Testing eleven moments of two boson modes

The a are boson annihilation operators. Does any state have these means?
  (a) ⟨a₁a₂³⟩ = −0.4, ⟨a₁³a₂⟩ = 0.2, ⟨a₁†a₁⟩ = 0.75, ⟨a₂†a₁⟩ = 0.7, ⟨a₂†a₂⟩ = 0, ⟨a₁²a₂²⟩ = 0.1, ⟨a₁†²a₁²⟩ = 1, ⟨a₂†²a₂²⟩ = 0.3, ⟨a₂†²a₁a₂⟩ = 0.3, ⟨a₁†a₂†a₁²⟩ = 0.1, ⟨a₁†a₂†a₁a₂⟩ = 0.35
  (b) ⟨a₁a₂³⟩ = 0.2, ⟨a₁³a₂⟩ = −0.1, ⟨a₁†a₁⟩ = 0.2, ⟨a₂†a₁⟩ = 0.4, ⟨a₂†a₂⟩ = 1.2, ⟨a₁²a₂²⟩ = 0.3, ⟨a₁†²a₁²⟩ = 0.8, ⟨a₂†²a₂²⟩ = 0.5, ⟨a₂†²a₁a₂⟩ = 0.2, ⟨a₁†a₂†a₁²⟩ = 0.1, ⟨a₁†a₂†a₁a₂⟩ = 0.1
  (c) ⟨a₁a₂³⟩ = 0, ⟨a₁³a₂⟩ = −0.2, ⟨a₁†a₁⟩ = 0.6, ⟨a₂†a₁⟩ = 0, ⟨a₂†a₂⟩ = 0.7, ⟨a₁²a₂²⟩ = −0.2, ⟨a₁†²a₁²⟩ = 0.4, ⟨a₂†²a₂²⟩ = 0.4, ⟨a₂†²a₁a₂⟩ = −0.2, ⟨a₁†a₂†a₁²⟩ = 0, ⟨a₁†a₂†a₁a₂⟩ = 0.1
  (d) ⟨a₁a₂³⟩ = 0.1, ⟨a₁³a₂⟩ = 0.2, ⟨a₁†a₁⟩ = 0.94, ⟨a₂†a₁⟩ = 0.52, ⟨a₂†a₂⟩ = 0.36, ⟨a₁²a₂²⟩ = −0.3, ⟨a₁†²a₁²⟩ = 0.64, ⟨a₂†²a₂²⟩ = 0.66, ⟨a₂†²a₁a₂⟩ = −0.08, ⟨a₁†a₂†a₁²⟩ = 0.16, ⟨a₁†a₂†a₁a₂⟩ = 0.04

(a) For A = x₁·a₁†² + x₂·a₁†a₂† + x₃·a₁a₂ + x₄·a₂² with real x, every state has ⟨A†A⟩ = xᵀMx ≥ 0. Here Mᵢⱼ is the real part of ⟨Oᵢ†Oⱼ⟩, for the operators O in A. The given means are real, so the adjoint of each operator has the same mean:
  M₁₁ = 2 + 4⟨a₁†a₁⟩ + ⟨a₁†²a₁²⟩; M₁₂ = 2⟨a₂†a₁⟩ + ⟨a₁†a₂†a₁²⟩; M₁₃ = ⟨a₁³a₂⟩; M₁₄ = ⟨a₁²a₂²⟩
  M₂₂ = 1 + ⟨a₁†a₁⟩ + ⟨a₂†a₂⟩ + ⟨a₁†a₂†a₁a₂⟩; M₂₃ = ⟨a₁²a₂²⟩; M₂₄ = ⟨a₁a₂³⟩
  M₃₃ = ⟨a₁†a₂†a₁a₂⟩; M₃₄ = ⟨a₂†²a₁a₂⟩
  M₄₄ = ⟨a₂†²a₂²⟩
With the given numbers, M = [[6, 1.5, 0.2, 0.1], [1.5, 2.1, 0.1, −0.4], [0.2, 0.1, 0.35, 0.3], [0.1, −0.4, 0.3, 0.3]]. No principal 2 × 2 minor is negative. Completing squares,
  20xᵀMx = (2/3)(x₁ − 4x₂ + 3x₃ + 3x₄)² + (2x₁ + 10x₂ + x₃)² + (2/519)(173x₁ + 19x₂)² − (12120/173)x₂².

The squared forms are independent, so a negative coefficient makes xᵀMx negative for some x, and no state has these means. For example, A = −2a₁a₂ + a₁†a₂† + 3a₂² demands 1 + ⟨a₁†a₁⟩ + ⟨a₂†a₂⟩ + 6⟨a₁a₂³⟩ − 12⟨a₂†²a₁a₂⟩ − 4⟨a₁²a₂²⟩ + 5⟨a₁†a₂†a₁a₂⟩ + 9⟨a₂†²a₂²⟩ ≥ 0, but 1 + 0.75 + 6·(−0.4) − 12·0.3 − 4·0.1 + 5·0.35 + 9·0.3 = −0.2.

(b) With the given numbers, M = [[3.6, 0.9, −0.1, 0.3], [0.9, 2.5, 0.3, 0.2], [−0.1, 0.3, 0.1, 0.2], [0.3, 0.2, 0.2, 0.5]]. Completing squares,
  10xᵀMx = (−x₁ + 3x₂ + x₃ + 2x₄)² + (5x₁ − 4x₂ + x₄)² + (2/5)(5x₁ + 16x₂)² − (512/5)x₂².

No state has these means: A = 6a₁a₂ − a₁†a₂† + a₁†² − 2a₂² demands 3 − 4⟨a₂†a₁⟩ + 5⟨a₁†a₁⟩ + ⟨a₂†a₂⟩ + 4⟨a₁a₂³⟩ − 24⟨a₂†²a₁a₂⟩ − 16⟨a₁²a₂²⟩ + 12⟨a₁³a₂⟩ + 37⟨a₁†a₂†a₁a₂⟩ − 2⟨a₁†a₂†a₁²⟩ + ⟨a₁†²a₁²⟩ + 4⟨a₂†²a₂²⟩ ≥ 0, but 3 − 4·0.4 + 5·0.2 + 1.2 + 4·0.2 − 24·0.2 − 16·0.3 + 12·(−0.1) + 37·0.1 − 2·0.1 + 0.8 + 4·0.5 = −0.1.

(c) With the given numbers, M = [[4.8, 0, −0.2, −0.2], [0, 2.4, −0.2, 0], [−0.2, −0.2, 0.1, −0.2], [−0.2, 0, −0.2, 0.4]]. Completing squares,
  10xᵀMx = (1/6)(12x₂ − x₃)² + (−x₁ − x₃ + 2x₄)² + (1/47)(47x₁ − 3x₃)² − (101/282)x₃².

No state has these means: A = 7a₁a₂ + a₁†a₂† + 3a₂² demands 1 + ⟨a₁†a₁⟩ + ⟨a₂†a₂⟩ + 6⟨a₁a₂³⟩ + 42⟨a₂†²a₁a₂⟩ + 14⟨a₁²a₂²⟩ + 50⟨a₁†a₂†a₁a₂⟩ + 9⟨a₂†²a₂²⟩ ≥ 0, but 1 + 0.6 + 0.7 + 42·(−0.2) + 14·(−0.2) + 50·0.1 + 9·0.4 = −0.3.

(d) With the given numbers, M = [[6.4, 1.2, 0.2, −0.3], [1.2, 2.34, −0.3, 0.1], [0.2, −0.3, 0.04, −0.08], [−0.3, 0.1, −0.08, 0.66]]. Completing squares,
  50xᵀMx = (1/2)(10x₁ − 15x₂ + 2x₃ − 4x₄)² + (x₁ − 5x₂ + 5x₄)² + (1/269)(269x₁ + 140x₂)² − (50229/538)x₂².

No state has these means: A = 8a₁a₂ + a₁†a₂† + a₂² demands 1 + ⟨a₁†a₁⟩ + ⟨a₂†a₂⟩ + 2⟨a₁a₂³⟩ + 16⟨a₂†²a₁a₂⟩ + 16⟨a₁²a₂²⟩ + 65⟨a₁†a₂†a₁a₂⟩ + ⟨a₂†²a₂²⟩ ≥ 0, but 1 + 0.94 + 0.36 + 2·0.1 + 16·(−0.08) + 16·(−0.3) + 65·0.04 + 0.66 = −0.32.